Quantum free energy of a well with threefold symmetry at T = 1

With ħ and Boltzmann's constant 1, H = (p_x² + p_y²)/2 + V on the whole plane, and V = (1/2)x² + (1/2)y² + (1/4)(x² − y² + x)² + (1/4)(2xy − y)² + (1/2)(x² + y²)². Bound F = −T ln Z, where Z = tr e^(−H/T).

Bounds are rounded outwards (lower ones down, upper ones up), and the gaps between them come from the printed numbers, unless stated otherwise.

Expanded, V = (3/4)x⁴ + (3/2)x²y² + (3/4)y⁴ + (1/2)x³ − (3/2)xy² + (3/4)x² + (3/4)y².

Take a Gaussian state centred at 0 with covariances [2/7, 0; 0, 2/7] in position and [4/3, 0; 0, 4/3] in momentum. By Wick, ⟨x⁴⟩ = 12/49, ⟨x²y²⟩ = 4/49, ⟨y⁴⟩ = 12/49, ⟨x³⟩ = 0, ⟨xy²⟩ = 0, ⟨x²⟩ = 2/7 and ⟨y²⟩ = 2/7, so ⟨H⟩ = 4/3 + 9/49 + 6/49 + 9/49 + 3/14 + 3/14 = 331/147. The covariances' product has eigenvalues (n + ½)² = 8/21, 8/21, and those Bose occupations give the entropy S = Σ[(n + 1)ln(n + 1) − n ln n] ≈ 0.75021. Any state has ⟨H⟩ − TS ≥ F (Gibbs–Bogoliubov), so F ≤ 1.5015.

Oscillator states |n,m⟩ of frequencies 7/3 and 7/3 have ⟨H⟩ = (81/392)n² + (27/98)nm + (81/392)m² + (2155/1176)n + (2155/1176)m + 1037/588, whose lowest values are 1.764, 3.803, 3.803, 6.117, 6.255, 6.255. By Peierls's inequality their Boltzmann factors sum to at most Z, so all those with n, m ≤ 17 together give F ≤ 1.5023.

From below, V = (13/10)x² + (13/10)y² − 8/25 + P with P = (1/4)(x² − y² + x)² + (1/4)(2xy − y)² + (1/2)(x² + y² − 4/5)² ≥ 0. Dropping P lowers every level, and leaves a harmonic well with floor −8/25 and ω² = 13/5, 13/5. The floor plus Σ T ln(2 sinh(ω/2T)), about −0.3200 + 0.5838 + 0.5838, gives F ≥ 0.8476.

Golden–Thompson, tr e^(A+B) ≤ tr e^A e^B, puts F above its classical value: Z ≤ (T/2π) ∫e^(−V/T). The first factor is 0.159155, and interval arithmetic puts the integral at most 2.1587, so F ≥ 1.0683.

Jensen's inequality for paths about their centroid (Feynman–Hibbs) smears V with variance 1/(12T) = 1/12 into (3/4)x⁴ + (3/2)x²y² + (3/4)y⁴ + (1/2)x³ − (3/2)xy² + (5/4)x² + (5/4)y² + 1/6. The same formula then bounds Z from below, with an integral of at least 1.4365, so F ≤ 1.4757.

Another split, picked for its gap in a larger basis, is V = (11/2)x² + (11/2)y² − 25/2 + P with P = (1/4)(x² − y² + x)² + (1/4)(2xy − y)² + (1/2)(x² + y² − 5)². Now keep P, and let Π project on the harmonic well's states of few quanta. The levels of ΠHΠ bound F from above. Replacing P by the smaller PΠ(ΠPΠ)⁻¹ΠP (Bazley–Fox) bounds it from below, and changes only finitely many harmonic levels, so the rest sum exactly. Gaps are relative to the estimated mean energy above V's minimum, Δ ≈ 2.29.
quanta | states | F ≥ | F ≤ | gap/Δ | time
1 | 3 | −3.767 | 1.813 | 244% | <0.01 s
2 | 6 | −0.957 | 1.562 | 110% | <0.01 s
4 | 15 | 1.416 | 1.461 | 2.0% | <0.01 s
6 | 28 | 1.45217 | 1.45290 | 0.032% | <0.01 s
8 | 45 | 1.452497 | 1.452553 | 0.0024% | <0.01 s
12 | 91 | 1.4525131 | 1.4525135 | 1.7×10⁻⁵% | 0.02 s
With 28 states the first levels lie in [1.7252, 1.7254], [3.7264, 3.7274], [3.7264, 3.7274], [6.022, 6.032], [6.022, 6.032], [6.14, 6.16]. With the first split, 45 states would leave an unrounded gap of 0.076% of Δ. That split's harmonic bound beats the first row's lower bound.

These are the bounds on F over a range of temperatures, with each simple method's parameters chosen anew.
T | harmonic: F ≥ | classical: F ≥ | 91 states | Gaussian: F ≤ | Peierls: F ≤ | Hibbs: F ≤
2 | −0.912 | −0.162 | [0.098, 0.099] | 0.224 | 0.194 | 0.104
1 | 0.847 | 1.068 | [1.452, 1.453] | 1.502 | 1.503 | 1.476
1/2 | 1.257 | 1.126 | [1.707, 1.708] | 1.735 | 1.736 | 1.815
1/4 | 1.304 | 0.869 | [1.725, 1.726] | 1.750 | 1.749 | 2.297